Completing the square for He₄H⁸⁺ as a piece of the body-centred cubic lattice

Nuclei 1–5, of charges 2, 2, 1, 2, 2, are fixed at (0,0,0), (0,0,2), (1,1,1), (2,2,0) and (2,2,2), in units of 1.5/√3. An electron in ℝ³, at distances r₁, …, r₅ from them, has H = −½Δ − 2/r₁ − 2/r₂ − 1/r₃ − 2/r₄ − 2/r₅ in atomic units. We bound its ground energy E from below by an inequality that holds point by point.

Bounds are rounded outwards (lower ones down, upper ones up), and the proved floor on W also leaves a small margin. Gaps, and the percentages of them closed, come from the printed numbers.

For any real vector field F, ‖∇ψ + Fψ‖² ≥ 0 shows that E is at least the infimum of W = V + ½div F − ½|F|², V being H's potential. With unit vectors uᵢ pointing away from the nuclei, div uᵢ = 2/rᵢ. So F = 2u₁ + 2u₂ + u₃ + 2u₄ + 2u₅ cancels V exactly, but reaches |F| = 9 far away and proves only E ≥ −40.5.

The point group D₂h makes the sites within {1,2,4,5} equivalent. The distances are
site | to 1 | to 2 | to 3 | to 4 | to 5
1 | 0 | 1.73 | 1.5 | 2.45 | 3
3 | 1.5 | 1.5 | 0 | 1.5 | 1.5

Keep those cusps but let F = Σ fᵢuᵢ weaken with tᵢ = rᵢ/(rᵢ + 1.5). Then V + ½div F = Σ [(fᵢ − Zᵢ)/rᵢ + ½uᵢ·∇fᵢ], Zᵢ being the charges. Tuning the coefficients, and then searching among round ones nearby, gives
f₁ = 2 − 4.5t₁ − 8t₁² + 3.5t₁t₂ + 4t₁t₃ + 3t₁t₄ − 2.5t₁t₅,
f₃ = 1 − t₃ − 1.5t₃² + 3.5t₃(t₁+t₂+t₄+t₅),
and the others by symmetry. Far away every t is 1, so Σ fᵢ = 4×(−2.5) + 12.5 = 2.5 and W = −3.125. At some nearer points, in floating point, with W from the two rounded columns before it:
point | all tᵢ | all fᵢ | V + ½div F | ½F² | W
midway 1–3 | 0.33 0.49 0.33 0.56 0.60 | 0.68 −0.69 2.81 −1.20 −1.23 | −5.921 | 0.024 | −5.945
midway 1–2 | 0.37 0.37 0.45 0.63 0.63 | 0.52 0.52 3.39 −1.41 −1.41 | −5.606 | 0.276 | −5.882
midway 1–4 | 0.45 0.59 0.37 0.45 0.59 | −0.11 −1.23 3.09 −0.11 −1.23 | −5.224 | 0.579 | −5.803
1.5 beyond 1, seen from the centroid | 0.50 0.66 0.67 0.72 0.75 | 0.37 −1.20 5.79 −1.63 −1.46 | −2.472 | 2.284 | −4.756
At a nucleus W stays finite, but can depend on the direction of approach: −5.76 ± 0.58 at 1 and −6.22 at 3. The lowest value that a search finds is −6.358, at the distances 0.34, 1.6, 1.5, 2.5, 3.0 from the nuclei. Points prove nothing between them, so interval arithmetic covers space, up to symmetry, with about 60000 boxes, and proves W ≥ −6.37 in all of them and beyond. Hence E ≥ −6.37.

W is concave in the coefficients, so tuning them is a convex problem. The proved floors below come from unrounded coefficients, tuned with a penalty on their size and a margin far away to spare boxes; the last column is the optimum without those, on sample points and uncertified. If ten million boxes give no proof, the penalty is raised, and the table counts only the last try. Gaps are measured from the top of −5.994 ≤ E ≤ −5.982, which 18 Sturmian shells give in 2.0 s.
terms in fᵢ | coefficients | E ≥ | gap/(−E) | boxes | time | optimum
tᵢ | 2 | −8.98 | 50% | 3000 | 0.6 s | −8.93
up to tᵢ² | 4 | −7.71 | 29% | 100000 | 0.5 s | −7.66
up to tᵢ⁴ | 8 | −6.79 | 14% | 70000 | 0.3 s | −6.74
up to tᵢ², tᵢtⱼ | 9 | −6.16 | 3.0% | 500000 | 2.1 s | −6.15
up to tᵢ³, tᵢtⱼ | 11 | −6.1 | 2.0% | 2000000 | 6.0 s | −6.09
up to tᵢ⁴, tᵢtⱼ, tᵢ²tⱼ, tᵢtⱼ² | 23 | −6.047 | 1.1% | 4000000 | 11 s | −6.038

From the optimum −7.66, two more powers of tᵢ close 55% of the gap, and the products tᵢtⱼ instead close 90%. Leaving out one product and its symmetric partners lowers the optimum −6.15 to −6.29 for t₁t₃ (1.5 apart), −6.28 for t₁t₂ (1.73 apart), −6.27 for t₁t₄ (2.45 apart) and −6.26 for t₁t₅ (3 apart).